A quantum dot of 15 unit cubes in three layers

Layer 1:
· · · · ·
· · · · ·
A B C D ·

Layer 2:
· E · · ·
F G H I ·
J K L M N

Layer 3:
· O · · ·
· · · · ·
· · · · ·

Layers are stacked along z, with x to the right and y up the page. Bound the lowest eigenvalue λ of the continuum −∇² in the union of A to O, with ψ = 0 on its surface. Is the seven-point finite-difference eigenvalue a bound here?

Bounds are rounded outwards (lower ones down, upper ones up). Gaps come from the printed bounds.

Enlarging the dot lowers λ, so the enclosing 5×3×3 box gives λ ≥ π²(1/25 + 1/9 + 1/9) ≥ 2.588. The ball of the same volume 15, with a radius just under 1.5300, lies lower too (Faber–Krahn), so λ ≥ π²/1.5300² ≥ 4.216. Along a wall-to-wall chord of length ℓ, the kinetic energy is at least π²/ℓ² per unit probability. Summed over the axis-parallel chords through a point, 1/ℓ² is 1/25 + 1/9 + 1/4 = 361/900 in K; 1/25 + 1/4 + 1/4 = 27/50 in J, L and M; 1/16 + 1/9 + 1 = 169/144 in G; 1/16 + 1/4 + 1 = 21/16 in A, B, C, D, F, H and I; 1/9 + 1/4 + 1 = 49/36 in E; 1/25 + 1 + 1 = 51/25 in N; and no less in O. So λ ≥ 361π²/900 ≥ 3.958.

A plane section, which costs at least its own lowest level (certified separately), can replace two of the chords. Each cube then pays for its section and for the chord normal to it.

normal | sections and their lower bounds | a cheapest cube | λ ≥
x | BEGKO 8.98; AFJ, CHL, DIM 9.58; N 19.73 | K: 8.98 + π²/25 | 9.37
y | ABCDJKLMN 3.05; FGHI 10.48; EO 12.33 | K: 3.05 + π²/9 | 4.14
z | EFGHIJKLMN 2.86; ABCD 10.48; O 19.73 | E: 2.86 + π²/4 | 5.32

The inscribed 4×1×2 box ABCDJKLM gives λ ≤ 21π²/16 ≤ 12.96. A better trial state mixes the normalized ground states of three boxes, each extended by zero: u₁ on ABCDJKLM (4×1×2, level 12.96), u₂ on FGHIJKLM (4×2×1, level 12.96) and u₃ on JKLMN (5×1×1, level 20.14). Where they overlap, (∫uᵢuⱼ, ∫∇uᵢ·∇uⱼ) is (0.360, 2.00) for u₁u₂; (0.559, 7.10) for u₁u₃ and u₂u₃. These are rounded to the safe side, and ψ = 5u₁ + 5u₂ − u₃ has ∫ψ² ≥ 57.82 and ∫|∇ψ|² ≤ 626.14, so λ ≤ 10.83.

Hersch's method gives each shared face its own number p, and adds p∫ψ² over that face to the energy on one side and −p∫ψ² on the other, which changes nothing in total. Each cube then separates into intervals with these Robin coefficients at their ends (∞ at walls), and λ is at least the lowest cube's level. The table gives each interval's two coefficients and its ground state, with rounded constants and coordinates measured within the cube, and adds up the exact levels, each rounded down.

cube | x ends: ground state | y | z | level ≥
A | (∞, −0.8): sin(0.759x) | (∞, ∞): sin(πy) | (∞, −1.3): sinh(0.978z) | 0.57 + 9.86 − 0.96 = 9.47
B | (0.8, 0): cos(0.791(1−x)) | (∞, ∞): sin(πy) | (∞, −1.3): sinh(0.978z) | 0.62 + 9.86 − 0.96 = 9.52
C | (0, 0.6): cos(0.705x) | (∞, ∞): sin(πy) | (∞, −1.3): sinh(0.978z) | 0.49 + 9.86 − 0.96 = 9.39
D | (−0.6, ∞): sin(1.05(1−x)) | (∞, ∞): sin(πy) | (∞, −1.4): sinh(1.14z) | 1.10 + 9.86 − 1.31 = 9.65
E | (∞, ∞): sin(πx) | (−2.6, ∞): sinh(2.57(1−y)) | (∞, 3.2): sin(2.48z) | 9.86 − 6.61 + 6.15 = 9.40
F | (∞, −0.9): sin(0.542x) | (−1.2, ∞): sinh(0.790(1−y)) | (∞, ∞): sin(πz) | 0.29 − 0.63 + 9.86 = 9.52
G | (0.9, 0.1): cos(0.898x − 0.79) | (−1.2, 2.6): sinh(1.10(1−y) + 0.45) | (∞, ∞): sin(πz) | 0.80 − 1.21 + 9.86 = 9.45
H | (−0.1, 0.6): cos(0.613x + 0.16) | (−1.2, ∞): sinh(0.790(1−y)) | (∞, ∞): sin(πz) | 0.37 − 0.63 + 9.86 = 9.60
I | (−0.6, ∞): sin(1.05(1−x)) | (−1.4, ∞): sinh(1.14(1−y)) | (∞, ∞): sin(πz) | 1.10 − 1.31 + 9.86 = 9.65
J | (∞, −0.8): sin(0.759x) | (∞, 1.2): sin(2.09y) | (1.3, ∞): sin(2.12(1−z)) | 0.57 + 4.37 + 4.49 = 9.43
K | (0.8, 0): cos(0.791(1−x)) | (∞, 1.2): sin(2.09y) | (1.3, ∞): sin(2.12(1−z)) | 0.62 + 4.37 + 4.49 = 9.48
L | (0, 0.7): cos(0.751x) | (∞, 1.2): sin(2.09y) | (1.3, ∞): sin(2.12(1−z)) | 0.56 + 4.37 + 4.49 = 9.42
M | (−0.7, 3.2): sin(0.376(1−x) + 0.12) | (∞, 1.4): sin(2.15y) | (1.4, ∞): sin(2.15(1−z)) | 0.14 + 4.61 + 4.61 = 9.36
N | (−3.2, ∞): sinh(3.19(1−x)) | (∞, ∞): sin(πy) | (∞, ∞): sin(πz) | −10.18 + 9.86 + 9.86 = 9.54
O | (∞, ∞): sin(πx) | (∞, ∞): sin(πy) | (−3.2, ∞): sinh(3.19(1−z)) | 9.86 + 9.86 − 10.18 = 9.54

Hence λ ≥ 9.36, set by M, which falls short of the planes' 9.37 only by rounding. Subdividing tightens this. Each row below uses the optimal p on its grid for the lower bound, and Rayleigh–Ritz with piecewise triquadratic functions for the upper one. Graded parts grow as 1:3:5 from both ends.

parts per side | numbers p | functions | lower | upper | gap/upper | time
1 | 20 | 41 | 9.48 | 10.47 | 9.5% | 9 ms
2 equal | 260 | 603 | 9.69 | 10.30 | 5.9% | 40 ms
4 equal | 2480 | 6167 | 9.94 | 10.23 | 2.8% | 0.4 s
4 graded | 2480 | 6167 | 10.01 | 10.21 | 2.0% | 0.4 s
6 graded | 8820 | 22451 | 10.09 | 10.20 | 1.1% | 3.9 s

On a box, the seven-point Laplacian always underestimates λ. On this region it gives, in floating point:

spacing | inner points | eigenvalue | verdict
1/2 | 41 | 9.64 | too low
1/3 | 212 | 10.09 | inside the enclosure
1/4 | 603 | 10.20 | inside the enclosure
1/6 | 2405 | 10.25 | too high
1/8 | 6167 | 10.25 | too high

It errs on both sides, so it is no bound of either kind.